Torsional levels of S-methyl thioformate

Let φ be the O–C–S–C dihedral angle of S-methyl thioformate (SMILES CSC=O). In cm⁻¹, on 2π-periodic functions,

H = −(d/dφ)F(d/dφ) + V, F = 2.53 + 0.29 cos φ + 0.29 cos 2φ,
V = 2620 − 329 cos φ − 2040 cos 2φ − 219 cos 3φ − 3 cos 4φ − 29 cos 5φ.

V was fitted to MP2/def2-TZVPP energies along a relaxed scan (rms error 10 cm⁻¹), and F to the inverse reduced moment of inertia; the rounded numbers define H. Let E₀ < E₁ < … be the levels whose states are even in φ. Bound the ground level E₀ and the spacings above it, and find what they prove about the shape of S-methyl thioformate. All claims are about this model, not about experiment.

Bounds, including derived ones, the tabulated min U and any figure marked "at least", are rounded outwards (lower ones down, upper ones up). Percentages come from the printed numbers.

Between 0° and 180°, V peaks at 89° (4659.1). The well at 0° has V = 0.00 and V″ = 11233, so its harmonic quantum is √(2·3.1100·11233) = 264.33 and its harmonic ground level 132.17. The well at 180° has V = 1154.00 and V″ = 5183.0, so its harmonic quantum is √(2·2.5300·5183.0) = 161.94 and its harmonic ground level 1234.97.

For any S(φ), Barta's inequality with exp S gives E₀ ≥ min U, where U = V − (FS′)′ − FS′². A cosine series S makes U a polynomial in cos φ, whose minimum is checked by Sturm's theorem.

S = 41.93 cos φ gives U ≈ 523.4361 − 356.4610 cos φ − 58.7404 cos 2φ − 73.2964 cos 3φ + 124.4641 cos 4φ − 29.0000 cos 5φ, with the minima 130.3481 at 7° and 572 at 131°.

S = 44.05717 cos φ − 0.529897 cos 2φ gives a U with the minima 130.42588 at 0°, 130.42588 at 11° and 140 at 123°.

S = 42.6198853 cos φ + 0.5138864 cos 2φ − 0.45373302 cos 3φ + 0.0841421 cos 4φ gives a U with the minima 130.427504 at 5° and 130.427505 at 14°.

cosines in S | best min U found | distance to the upper bound 130.427531, relative to the zero-point energy 130 | time
1 | 130.348 | 0.061% | 90 ms
2 | 130.4258 | 0.0013% | 100 ms
3 | 130.4258 | 0.0013% | 200 ms
4 | 130.427504 | 2.1×10⁻⁵% | 300 ms

Excited levels need another argument. Keep cos mφ for m ≤ M. Within the omitted waves H ≥ 2.2m², and only the first 5 of them couple back, so a finite matrix bounds every level from below. That floor passes E₃ only from m ≈ √(1235/2.2) = 23.7. The upper ends are Ritz values, and the results after this table use M = 40. Rows that would repeat the one above are left out.

M | E₀ | E₃ | time
8 | [−399, 186] | [269, 1886] | 8 ms
16 | [93, 131] | [722, 1321] | 20 ms
24 | [130.4266, 130.4279] | [1153, 1235] | 20 ms
32 | [130.427530, 130.427531] | [1234.705393, 1234.705394] | 30 ms

In this table Barta's bound with 4 cosines is passed at M = 32. The lowest harmonic level, 132.17, is too high by at least 1.7.

With E₁ in [642.4522, 642.4523], the spacing E₁ − E₀ is 512.02 to 512.03. The same truncation works in the other sector, where the bounds are subtracted before rounding. Among sin mφ, the lowest level is 258.79 to 258.80 above E₀. E₀ is about 4528.7 below the lowest peak, at 89°.

Which levels belong to the well at 180°? A Ritz vector's residual, over the certified distance to the neighbouring levels, bounds the error in any probability (Davis–Kahan), here by 7×10⁻⁵. The weights from 89° to 180°, with its symmetric images, are:

level | energy | weight
E₀ | [130.427530, 130.427531] | ≤ 0.001
E₁ | [642.4522, 642.4523] | ≤ 0.001
E₂ | [1132.0888, 1132.0889] | ≤ 0.001
E₃ | [1234.705393, 1234.705394] | ≥ 0.999

So E₃ is the first of these levels to lie mostly in that range, and it is below the well's rim, 4659.1. That conformer of S-methyl thioformate is 1104.2 to 1104.3 cm⁻¹ above the ground level. Against the well at 0°, the minima alone would say 1154.00, and the harmonic levels 1102.80.

Gaps and ratios use the printed bounds unless stated. Intermediate decimals and uncertified values are each rounded from full precision, but the harmonic levels and the differences between wells use the printed ones.